The best shape of cluster for the attractive Hubbard model on the pyrochlore lattice at n = 3/2

Spin-½ electrons move on an infinite three-dimensional lattice with sites A, B, C and D in each cell. Each cell's bonds, with the far end's cell offset in brackets, are A–B, A–C, A–D, B–C, B–D, C–D, B–A(1,0,0), C–A(0,1,0), D–A(0,0,1), B–D(1,0,−1), B–C(1,−1,0), C–D(0,1,−1). Each site has six bonds.

  H = −Σ_bonds t T_ij + Σ_sites U d_i,

with T_ij = Σ_σ (c†_iσ c_jσ + h.c.), n_i = n_i↑ + n_i↓ and d_i = n_i↑ n_i↓. Here t = 1 and U = −2. There are n = 3/2 electrons per site, or 6 per cell, and e is the ground-state energy per site.

Which of these clusters of seven sites gives the highest lower bound on e? Sites are named by position, so B100 is site B of cell (1,0,0).
  (a) A001 B001 B010 D010 A011 C100 D100
  (b) A001 B001 C001 B010 D010 A011 B011
  (c) A001 B001 C001 A010 B010 D010 C100
  (d) A001 B001 C001 B010 D010 C100 D100
  (e) A001 B001 C001 B010 D010 A011 D100
  (f) A000 B000 C000 D000 A001 B001 A100
  (g) A001 B001 C001 D001 B010 D010 A011
  (h) A010 B010 C010 D010 A011 C100 A110
  (i) A011 B011 C011 D011 C101 D110 A111

Bounds are rounded outwards (lower ones down, upper ones up), and a tiny safety margin can shift even round values. Gaps come from the printed numbers.

Averaging a ground state over the lattice's symmetries keeps its energy and gives equivalent terms equal means. All sites are equivalent. So if a cluster operator h has the same total coefficient, for each type of term, as one cell of H − μ Σ n_i, then 4e − 6μ = ⟨h⟩, which is at least the lowest level λ of h over all sectors of particle number and Sᶻ. Each bound has its own best μ, and a cluster's means refer to a mixture of the lowest states of h with the right density. A cell has twelve bonds, so with the sites numbered as listed, equal weights are:
cluster | bonds | shape | weight of a bond | of a site
(a) | 12 27 34 36 45 67 | path | 2 | 4/7
(b) | 12 13 23 35 36 45 56 67 | two triangles, two dangling sites | 3/2 | 4/7
(c) | 12 13 23 36 45 46 56 57 | two triangles, one dangling site | 3/2 | 4/7
(d) | 12 13 23 27 35 45 46 67 | triangle, 6-ring | 3/2 | 4/7
(e) | 12 13 23 27 35 36 45 56 | two triangles, two dangling sites | 3/2 | 4/7
(f) | 12 13 14 23 24 27 34 45 56 | four triangles, three dangling sites | 4/3 | 4/7
(g) | 12 13 14 23 24 34 36 37 56 67 | five triangles, one dangling site | 6/5 | 4/7
(h) | 12 13 14 23 24 26 27 34 45 67 | five triangles, one dangling site | 6/5 | 4/7
(i) | 12 13 14 23 24 25 26 27 34 56 57 67 | eight triangles | 1 | 4/7

Upper bounds come from trial states. Uncorrelated sites, filled at random so as to minimize just the on-site terms, have energy −1.5. A BCS state (on-site pair amplitudes up to 0.30) gives e ≤ −2.2767. Separate rods holding 17/24 of the bonds, in matrix-product states of bond dimension 50, give e ≤ −2.1955. A gap is the distance from a lower bound to −2.2767, relative to the energy −1.5 + 2.2767 = 0.7767 gained over the uncorrelated sites.

Each bound is at its best μ. N lists the particle numbers in one optimal mixture, with uncertified probabilities.
cluster | equal weights | optimized weights | gap | N | seconds
(a) | −4.0712 | −3.9143 | 211% | 10 (0.75), 12 (0.25) | 0.6
(b) | −3.4003 | −2.7778 | 65% | 8 (0.203), 10 (0.344), 12 (0.453) | 1
(c) | −3.3229 | −2.8185 | 70% | 10 (0.69), 11 (0.12), 12 (0.19) | 1
(d) | −3.4569 | −2.8225 | 70% | 10 (0.67), 11 (0.16), 12 (0.17) | 2
(e) | −3.3106 | −2.7786 | 65% | 10 (0.61), 11 (0.28), 12 (0.11) | 1
(f) | −3.1018 | −2.3750 | 13% | 8 (0.09), 9 (0.02), 10 (0.52), 11 (0.04), 12 (0.33) | 3
(g) | −2.8751 | −2.3667 | 12% | 6 (0.02), 7 (0.06), 8 (0.25), 9 (0.02), 12 (0.64), others (0.01) | 3
(h) | −2.8921 | −2.3663 | 12% | 9 (0.099), 10 (0.597), 12 (0.301), others (0.003) | 2
(i) | −2.5222 | −2.3320 | 7.1% | 4 (0.01), 5 (0.01), 6 (0.04), 7 (0.01), 8 (0.05), 9 (0.02), 10 (0.41), 11 (0.02), 12 (0.38), 13 (0.01), 14 (0.04) | 1

Cluster (i) is best either way. Here a cluster with more bonds always gives the better optimized bound. Reweighting helps (f) most, by 0.7268.

The weights of (a), at μ = 3.1, round to
  h = −1.68(T_12 + T_45)/2 − 4.24(T_27 + T_34)/2 − 6.08(T_36 + T_67)/2 + 0.16(d_1 + d_5)/2 − 1.56(d_2 + d_4)/2 − 4.1(d_3 + d_7)/2 − 2.5 d_6 − 1.35(n_1 + n_5)/2 − 3.35(n_2 + n_4)/2 − 4.88(n_3 + n_7)/2 − 2.82 n_6.
With 0, 1, 2, … electrons the lowest levels are about 0.00, −7.34, −15.53, −20.11, −25.18, −27.74, −30.59, −31.87, −33.24, −33.75, −34.255, −34.240, −34.262, −33.35, −32.80. The proved minimum gives e ≥ [−34.2620 + 3.1 × 6]/4 = −3.9155. A separate certificate, not shown, has less rounded coefficients, and its own minimum over all particle numbers gives −3.9143.

The weights of (h), at μ = 0.73, round to
  h = −4.24(T_12 + T_23)/2 − 1.64 T_13 − 3.37(T_14 + T_34)/2 − 2.18 T_24 − 0.49(T_26 + T_27)/2 − 0.03 T_45 − 0.05 T_67 − 0.33(d_1 + d_3)/2 − 6.91 d_2 − 0.76 d_4 − 3.07(n_1 + n_3)/2 + 1.52 n_2 − 1.26 n_4 − 0.01 n_5 − 0.1(n_6 + n_7)/2.
The levels are about 0.00, −6.50, −13.46, −13.61, −13.808, −13.821, −13.835, −13.835, −13.846, −13.846, −13.848, −13.848, −13.848, −13.840, −13.840. The proved minimum gives e ≥ [−13.8481 + 0.73 × 6]/4 ≥ −2.3671. A separate certificate with less rounded coefficients gives −2.3663.

For (i), at μ = 0.66, h is the sum over rows of the coefficient times the average of the operators.
operators | equal share | mean at equal shares (uncertified) | optimized coefficient, rounded
T_ij, total −12:
  T_12, T_23, T_24, T_25, T_26, T_27 | 1/2 | 0.71 | −7.19
  T_13, T_14, T_34, T_56, T_57, T_67 | 1/2 | 0.07 | −4.81
d_i, total −8:
  d_1, d_3, d_4, d_5, d_6, d_7 | 6/7 | 0.77 | 0
  d_2 | 1/7 | 0.09 | −8
n_i, total −2.64:
  n_1, n_3, n_4, n_5, n_6, n_7 | 6/7 | 1.66 | −4.81
  n_2 | 1/7 | 0.55 | 2.17
The levels are about 0.00, −3.84, −8.49, −10.89, −13.298, −13.298, −13.298, −13.298, −13.298, −13.298, −13.298, −13.298, −13.298, −13.280, −13.280. The proved minimum gives e ≥ [−13.2985 + 0.66 × 6]/4 ≥ −2.3347. A separate certificate with less rounded coefficients gives −2.3320. Equal weights let ⟨n_1⟩ exceed ⟨n_2⟩ by 1.11, and the optimum brings both to about 1.50.

The gap 0.0553 of (i) splits among the terms of H by the difference of their uncertified means:
term | coefficient per site | mean in the bound | in the best trial state | part of the gap
T_ij | −3 | 0.3244 | 0.3232 | 0.0036
d_i | −2 | 0.6794 | 0.6536 | 0.0516
These approximate parts add up to 0.0552.

Two shapes can share H, each adding its own λ. Pairing (i) with (a), (b), (c), (d), (e), (f), (g) or (h) gains nothing at this precision.

Result: −2.3320 ≤ e ≤ −2.2767, a gap of 7.1%. The lower bound comes from the separate certificate for cluster (i).

With U set to zero, the optimized bounds become (a) −2.7717, (b) −1.5001, (c) −1.5001, (d) −1.5001, (e) −1.5001, (f) −1.0001, (g) −1.0001, (h) −1.0001 and (i) −1.0001, so now (f), (g), (h) and (i) tie for best.